Order of two Bloch levels at M in a tetragonal lattice with space group P4/ncc

A particle in the infinite continuum has H = −∇² + V, with

V = C₁ − 0.3 C₂ + 0.2 C₃
C₁ = sin x sin y
C₂ = sin 2x cos y sin z − cos x sin 2y sin z
C₃ = sin x sin 2z + sin y sin 2z

The coordinates are the phases bᵢ·r of the cell's reciprocal basis, so ∇² = ∂x² + ∂y² + 1.5∂z², with energies in units of ħ²b₁²/2m. Reciprocal vectors G = (h, j, l) have integer entries, and |G|² = h² + j² + 1.5l².

At Bloch vector k = (1/2, 1/2, 0), sector A is even under (x, y, z) → (−y + π, −x + π, z + π), and odd under (−x + π, y, z + π). Sector B is even under (−x + π, y, z + π), and odd under (y + π, x + π, −z + π). Bound their lowest levels, E_A and E_B, and Δ = E_B − E_A.

Bounds are rounded outwards (lower ones down, upper ones up), and each term in a sum's upper bound is rounded up. Percentages, and bounds on Δ for this V, come from the printed numbers.

Term by term V ≥ −(1×1 + 0.3×2 + 0.2×2) = −2, and subdividing the cell proves V ≥ v = −1.02.

Sector A has symmetrized waves of kinetic energy 0.5, 2.5, 4, …, of which eight are needed.

function | kinetic energy t | mean square
f₁ = sin(x/2 + y/2) − cos(x/2 − y/2) | 0.5 | 1
f₂ = cos(3x/2 + y/2) + sin(3x/2 − y/2) + cos(x/2 + 3y/2) − sin(x/2 − 3y/2) | 2.5 | 2
f₃ = [cos(3x/2 + y/2) − sin(3x/2 − y/2) − cos(x/2 + 3y/2) − sin(x/2 − 3y/2)] sin z | 4 | 1
f₄ = sin(3x/2 + 3y/2) + cos(3x/2 − 3y/2) | 4.5 | 1
f₅ = sin(x/2 + y/2) sin 2z − cos(x/2 − y/2) sin 2z | 6.5 | 1/2
f₆ = [sin(5x/2 + y/2) + cos(5x/2 − y/2) − sin(x/2 + 5y/2) − cos(x/2 − 5y/2)] sin z | 8 | 1
f₇ = [cos(3x/2 + y/2) + sin(3x/2 − y/2) + cos(x/2 + 3y/2) − sin(x/2 − 3y/2)] sin 2z | 8.5 | 1
f₈ = [cos(5x/2 + 3y/2) + sin(5x/2 − 3y/2) − cos(3x/2 + 5y/2) + sin(3x/2 − 5y/2)] sin z | 10 | 1

C₁f₁ = (1/4) f₁ + (1/4) f₂ − (1/4) f₄
C₂f₁ = (1/4) f₃ − (1/4) f₆ − (1/4) f₈
C₃f₁ = −f₅ − (1/2) f₇
Vf₁ = 0.25 f₁ + 0.25 f₂ − 0.075 f₃ − 0.25 f₄ − 0.2 f₅ + 0.075 f₆ − 0.1 f₇ + 0.075 f₈

So f₁ has energy θ = 0.5 + 0.25 = 0.75, and squared couplings (after normalization) w₂ = 0.25²×2 = 0.125, w₃ = 0.075² = 0.005625, w₄ = 0.25² = 0.0625, w₅ = 0.2²/2 = 0.02, w₆ = 0.075² = 0.005625, w₇ = 0.1² = 0.01 and w₈ = 0.075² = 0.005625. W = V − v is nonnegative with mean 1.27 in f₁, so Cauchy–Schwarz gives W ≥ |Wf₁⟩⟨Wf₁|/⟨f₁, Wf₁⟩ (Aronszajn). This rank-one term lifts the lowest level of −∇² + v from −0.52 to at least E, for any E between that and the next level, 1.48, at which Σ w/(t + v − E) ≤ 1.27²/(E + 0.52) − 1.27. At E = 0.59 the left side is 0.125/0.89 + 0.005625/2.39 + 0.0625/2.89 + 0.02/4.89 + 0.005625/6.39 + 0.01/6.89 + 0.005625/8.39 ≤ 0.141 + 0.003 + 0.022 + 0.005 + 0.001 + 0.002 + 0.001 = 0.175 and the right is at least 0.183, so E_A ≥ 0.59. V averages 0.25 in f₂, so f₁ + u f₂ has energy (0.75 + u + 5.5 u²)/(1 + 2 u²), and u = −0.12 gives E_A ≤ 0.69.

Sector B starts at t = 0.5, 2, 2.5, …, of which eight are needed.

function | t | mean square
g₁ = cos(x/2 + y/2) + sin(x/2 − y/2) | 0.5 | 1
g₂ = sin(3x/2 + y/2) − cos(3x/2 − y/2) − sin(x/2 + 3y/2) − cos(x/2 − 3y/2) | 2.5 | 2
g₃ = [sin(3x/2 + y/2) + cos(3x/2 − y/2) − sin(x/2 + 3y/2) + cos(x/2 − 3y/2)] sin z | 4 | 1
g₄ = cos(3x/2 + 3y/2) − sin(3x/2 − 3y/2) | 4.5 | 1
g₅ = cos(3x/2 + 3y/2) sin z + sin(3x/2 − 3y/2) sin z | 6 | 1/2
g₆ = [cos(5x/2 + y/2) − sin(5x/2 − y/2) + cos(x/2 + 5y/2) − sin(x/2 − 5y/2)] sin z | 8 | 1
g₇ = [sin(3x/2 + y/2) − cos(3x/2 − y/2) + sin(x/2 + 3y/2) + cos(x/2 − 3y/2)] sin 2z | 8.5 | 1
g₈ = [sin(5x/2 + 3y/2) − cos(5x/2 − 3y/2) − sin(3x/2 + 5y/2) − cos(3x/2 − 5y/2)] sin z | 10 | 1

C₁g₁ = −(1/4) g₁ − (1/4) g₂ − (1/4) g₄
C₂g₁ = (1/4) g₃ + (1/2) g₅ − (1/4) g₆ + (1/4) g₈
C₃g₁ = (1/2) g₇
Vg₁ = −0.25 g₁ − 0.25 g₂ − 0.075 g₃ − 0.25 g₄ − 0.15 g₅ + 0.075 g₆ + 0.1 g₇ − 0.075 g₈

Here θ = 0.5 − 0.25 = 0.25, and w₂ = 0.25²×2 = 0.125, w₃ = 0.075² = 0.005625, w₄ = 0.25² = 0.0625, w₅ = 0.15²/2 = 0.01125, w₆ = 0.075² = 0.005625, w₇ = 0.1² = 0.01 and w₈ = 0.075² = 0.005625. Now W has mean 0.77, and E = 0.14 lies between −0.52 and 0.98. The sum is 0.125/1.34 + 0.005625/2.84 + 0.0625/3.34 + 0.01125/4.84 + 0.005625/6.84 + 0.01/7.34 + 0.005625/8.84 ≤ 0.094 + 0.002 + 0.019 + 0.003 + 0.001 + 0.002 + 0.001 = 0.122, against 0.77²/0.66 − 0.77 ≥ 0.128, so E_B ≥ 0.14. V averages −0.25 in g₂, so g₁ + u g₂ has energy (0.25 − u + 4.5 u²)/(1 + 2 u²), and u = 0.12 gives E_B ≤ 0.19.

So far −0.55 ≤ Δ ≤ −0.4, which already puts B lower. Now let P project on a sector's n functions of least kinetic energy, listed above or not. Ritz's upper bound ignores the rest. Schur's lower bound keeps the couplings to them, but lowers V to −1.02 among them. Aronszajn's lowers W = V + 1.02 ≥ 0 to WP(PWP)⁻¹PW, and also bounds the second level, which Temple's inequality needs.

sector | n | Ritz (upper) | Schur | Aronszajn | Temple | (upper − best lower)/splitting | time
A | 1 | 0.75 | 0.58 | 0.59 | 0.50 | 32% | 4 ms
A | 4 | 0.687 | 0.658 | 0.658 | 0.637 | 5.8% | 4 ms
A | 10 | 0.6663 | 0.6644 | 0.6644 | 0.6596 | 0.38% | 4 ms
A | 23 | 0.664688 | 0.664665 | 0.664665 | 0.664529 | 0.0046% | 6 ms
A | 54 | 0.66466709 | 0.66466682 | 0.66466682 | 0.66466388 | 5.4×10⁻⁵% | 12 ms
B | 1 | 0.25 | 0.13 | 0.14 | −0.06 | 22% | 4 ms
B | 3 | 0.190 | 0.163 | 0.165 | 0.120 | 5.0% | 4 ms
B | 7 | 0.1719 | 0.1684 | 0.1685 | 0.1548 | 0.69% | 4 ms
B | 16 | 0.168927 | 0.168845 | 0.168846 | 0.168236 | 0.016% | 5 ms
B | 37 | 0.1688539 | 0.1688506 | 0.1688506 | 0.1688117 | 0.00067% | 8 ms

Hence −0.49581649 ≤ Δ ≤ −0.49581292, and B is lower. Among all the levels at this k (uncertified), E_A is shared by bands 3 and 4 and E_B is shared by bands 1 and 2.

First-order perturbation theory gives Δ = −0.5. Second order gives 0.75 − 0.125/2 − 0.005625/3.5 − 0.0625/4 − 0.02/6 − 0.005625/7.5 − 0.01/8 − 0.005625/9.5 ≈ 0.6643424 for A, which is provably too low, by about 0.065% of |Δ|. For B it gives 0.25 − 0.125/2 − 0.005625/3.5 − 0.0625/4 − 0.01125/5.5 − 0.005625/7.5 − 0.01/8 − 0.005625/9.5 ≈ 0.1656303, which is provably too low, by about 0.65% of |Δ|.

By Hellmann–Feynman, ⟨C⟩ is a level's slope in that term's amplitude. The means in the converged states are uncertified, and the last column is proved.

term | mean in f₁ | in state A | in g₁ | in state B | Δ without the term
C₁ | 1/4 | 0.10 | −1/4 | −0.40 | [0.00128, 0.00129]
C₂ | 0 | 0.03 | 0 | 0.03 | [−0.496, −0.495]
C₃ | 0 | −0.03 | 0 | −0.01 | [−0.499, −0.498]

Removing C₁ reverses the order.